Spectral gap of a quantum graph with 13 vertices and 21 wires

The wires are AC, CF, EG, FJ, GH, HI, IK, KL of length 1; AH, BK, DE, DF, DG, GJ of length 2; AB, BD, CM, EL, IJ, IL, JK of length 4. The Hamiltonian is −d²/dx², with ψ continuous and outgoing slopes that add up to zero at each vertex, so λ₁ = 0. Bound the gap λ₂. How far does it rise when two vertices are merged?

Bounds are rounded outwards (lower ones down, upper ones up). Percentages and ratios come from the printed bounds.

Cutting CM disconnects the graph, so rearrangement compares it only with an interval of the same length 48 (Nicaise): λ₂ ≥ π²/2304 ≥ 0.00428.

From above, take ψ linear on each wire, with A = 2, B = −1, C = 4, D = −1, E = −1, F = 1, G = −1, H = −1, I = −2, J = 0, K = −2, L = −3, M = 12.

wire | ℓ | ∫ψ′² | ∫ψ | ∫ψ²
AB | 4 | 9/4 | 2 | 4
AC | 1 | 4 | 3 | 28/3
AH | 2 | 9/2 | 1 | 2
BD | 4 | 0 | −4 | 4
BK | 2 | 1/2 | −3 | 14/3
CF | 1 | 9 | 5/2 | 7
CM | 4 | 16 | 32 | 832/3
DE | 2 | 0 | −2 | 2
DF | 2 | 2 | 0 | 2/3
DG | 2 | 0 | −2 | 2
EG | 1 | 0 | −1 | 1
EL | 4 | 1 | −8 | 52/3
FJ | 1 | 1 | 1/2 | 1/3
GH | 1 | 0 | −1 | 1
GJ | 2 | 1/2 | −1 | 2/3
HI | 1 | 1 | −3/2 | 7/3
IJ | 4 | 1 | −4 | 16/3
IK | 1 | 0 | −2 | 4
IL | 4 | 1/4 | −10 | 76/3
JK | 4 | 1 | −4 | 16/3
KL | 1 | 1 | −5/2 | 19/3
all | 48 | 45 | −5 | 382

With its mean removed, λ₂ ≤ 45/(382 − (−5)²/48) = 2160/18311 ≤ 0.1180.

On all such functions, ∫ψ′² − 0.111∫ψ² has the diagonal (1.491, 0.63, 2.028, 1.38, 1.491, 2.352, 2.778, 2.352, 2.13, 1.593, 2.454, 1.167, 0.102) and the off-diagonals −1.0185 for ℓ = 1, −0.537 for ℓ = 2 and −0.324 for ℓ = 4. Of its pivots 1.49, 0.560, 1.24, 1.18, 1.25, 1.10, 0.939, −0.075, 15.9, 7.02, 2.57, 0.955, 0.0038, one is negative, so these functions' gap exceeds 0.111. The rest of a general ψ vanishes at the vertices, adds its energy without a cross term, and costs at least π²/16. By Cauchy–Schwarz, 1/λ₂ ≤ 1/0.111 + 16/π², so λ₂ ≥ 0.09407. Dividing the wires into equal elements, the same two arguments give:

length | nodes | lower | upper | width/upper | time
1 | 40 | 0.0992 | 0.1003 | 1.1% | 2 ms
1/2 | 88 | 0.09939 | 0.09965 | 0.26% | 5 ms
1/4 | 184 | 0.099428 | 0.099492 | 0.064% | 20 ms
1/8 | 376 | 0.099436 | 0.099453 | 0.017% | 0.1 s

On a wire of length ℓ, a solution of energy k² is fixed by its end values, which allows an exact count. The number of levels below k² is Σ⌊kℓ/π⌋ plus the number of negative Gaussian pivots of the vertex matrix with diagonal Σ cot kℓ and off-diagonals −1/sin kℓ.

Here every kℓ is below π, so only the pivots count.

k | pivots, A to M | count
0.31534 | 4.75, 1.78, 3.98, 3.76, 3.99, 3.57, 3.18, 0.320, −25.8, 29.0, 8.53, 3.15, 1.8×10⁻⁶ | 1
0.31535 | 4.75, 1.78, 3.98, 3.76, 3.99, 3.57, 3.18, 0.318, −25.9, 29.0, 8.53, 3.15, −6.2×10⁻⁵ | 2

The count alone gives 0.0994393 ≤ λ₂ ≤ 0.0994457, and its lower bound is 23 times the first one.

Merging is one constraint, so the new gap lies between λ₂ and λ₃. The same count gives λ₃ ≤ 0.1885, and is repeated for eight of the 78 pairs, starting where the trial ψ differs most.

merged | trial ψ at its vertices | new λ₂ ≥ | new λ₂ ≤ | change of midpoint
L with M | −3, 12 | 0.18844 | 0.18845 | +90%
C with M | 4, 12 | 0.13792 | 0.13793 | +39%
A with K | 2, −2 | 0.11859 | 0.11860 | +19%
J with L | 0, −3 | 0.10499 | 0.10500 | +5.6%
G with L | −1, −3 | 0.10250 | 0.10251 | +3.1%
E with I | −1, −2 | 0.099553 | 0.099554 | +0.11%
K with L | −2, −3 | 0.10034 | 0.10035 | +0.91%
I with K | −2, −2 | 0.099705 | 0.099707 | +0.26%

Among these, the largest rise is 90%, for L with M.